CF₃ torsion in trifluoronitrosomethane: the A–E splitting

The CF₃ group of trifluoronitrosomethane (SMILES O=NC(F)(F)F) turns about its C–N bond. In cm⁻¹, on 2π-periodic functions,

H = −1.91 d²/dφ² + V, V = 258(1 − cos 3φ)/2 + 2(1 − cos 6φ)/2.

V was fitted to MP2/def2-TZVPP energies along a relaxed scan, and F = 1.91 comes from the reduced moment of inertia; the rounded numbers define H.

H mixes the waves exp(imφ) only within a class of m modulo 3. Let E_A and E_E be the lowest levels for m ≡ 0 and m ≡ 1, and bound δ = E_E − E_A. All claims are about this model, not about experiment.

Bounds, including derived ones, are rounded outwards (lower ones down, upper ones up). Widths, ratios and the difference of two Ritz values come from the printed numbers.

With c = cos 3φ, V = 131 − 129c − 2c² ≥ 0. The positive function exp(bc) has local energy Hψ/ψ = V + 17.19(bc − b²(1 − c²)). At b = 1.83 that is 73.43241 − 97.5423c + 55.56759c², least at c = 0.878, so by Barta's inequality both levels are at least 30.62.

In plane waves the diagonal is 1.91m² + 130, and m is coupled to m ± 3 by −64.5 and to m ± 6 by −0.5. For E_E keep the 5 waves m = −5, −2, 1, 4, 7, whose diagonal entries are 177.75, 137.64, 131.91, 160.56, 223.59. The lowest eigenvector of this block is about (0.259, 0.571, 0.650, 0.407, 0.140), and gives E_E ≤ 34.56.

Since V ≥ 0 and E_E ≤ 34.6, on the omitted waves H − E_E is at least the diagonal matrix 1.91m² − 34.6, which is 87.64 at m = −8, 156.4 at m = 10, 196.51 at m = −11 and 288.19 at m = 13, and larger beyond. Eliminating them (a Schur complement) therefore takes at most Σₘ H_am H_mb/(1.91m² − 34.6) from the block, as a matrix in a and b. The corners lose 64.5²/87.64 + 0.5²/196.51 = 47.471 at m = −5 and 64.5²/156.4 + 0.5²/288.19 = 26.601 at m = 7; the off-diagonal entries beside them lose 0.368 and 0.206, and the diagonal loses 0.00285 at m = −2 and 0.00160 at m = 4. With 29.15 subtracted from its diagonal, the lowered block has the positive pivots 101.1, 66.88, 39.93, 25.65, 0.45. So E_E ≥ 29.15.

Keeping more waves of least |m| in each class gives (fewer than 3 do not bound δ, and are left out):

waves | E_A | E_E | δ | width/final δ | time
3 | [−84, 47] | ≤ 48.1 | no bound | – | 6 ms
5 | [30.77, 34.12] | [29.15, 34.56] | [−5.0, 3.8] | 84000 | 20 ms
7 | [32.56, 32.69] | [32.52, 32.74] | [−0.17, 0.18] | 3300 | 30 ms
9 | [32.6058, 32.6084] | [32.6051, 32.6105] | [−0.0033, 0.0047] | 76 | 50 ms
11 | [32.606458, 32.606489] | [32.606554, 32.606629] | [0.00006, 0.00018] | 1.1 | 80 ms
13 | [32.60646420, 32.60646442] | [32.60656904, 32.60656965] | [0.00010462, 0.00010545] | 0.0079 | 100 ms
15 | [32.6064642374, 32.6064642385] | [32.6065691338, 32.6065691369] | [0.0001048953, 0.0001048995] | 4.0×10⁻⁵ | 200 ms

With 3 waves the omitted floor, 47.75 at |m| = 5, is not above the rounded upper bound 48.1, so E_E has no Schur bound. Barta's bound misses E_A by 2.0, or 19000 times δ, and the Schur bound overtakes it with 5 waves. The two levels' brackets separate with 11 waves. The difference of two Ritz values is no bound: with 9 waves it is 0.0021. For trifluoronitrosomethane the splitting is 3.1446 to 3.1449 MHz, 5.49×10⁻⁵ of the free rotor's value 1.91 cm⁻¹.

Changing one thing at a time:

change | waves | E_A | δ | lower end/0.0001048953
cos 6φ term dropped | 15 | [32.184, 32.185] | [0.000109988, 0.000109991] | 1.05
coefficient 258 lowered to 220 | 15 | [30.080, 30.081] | [0.0003028, 0.0003029] | 2.89
coefficient 258 raised to 300 | 17 | [35.193, 35.194] | [3.511×10⁻⁵, 3.512×10⁻⁵] | 0.335

Without the term in cos 6φ H is Mathieu's operator with q = 258/17.19 ≈ 15.0087. The deep-well formula 103.14·√(2/π)·q^(3/4)·exp(−4√q) gives 0.0001168, which is 1.06 times the certified 0.000109988.

Gaps and ratios use the printed bounds unless stated. Intermediate decimals and uncertified values are each rounded from full precision. The final splitting is the row with 15 waves.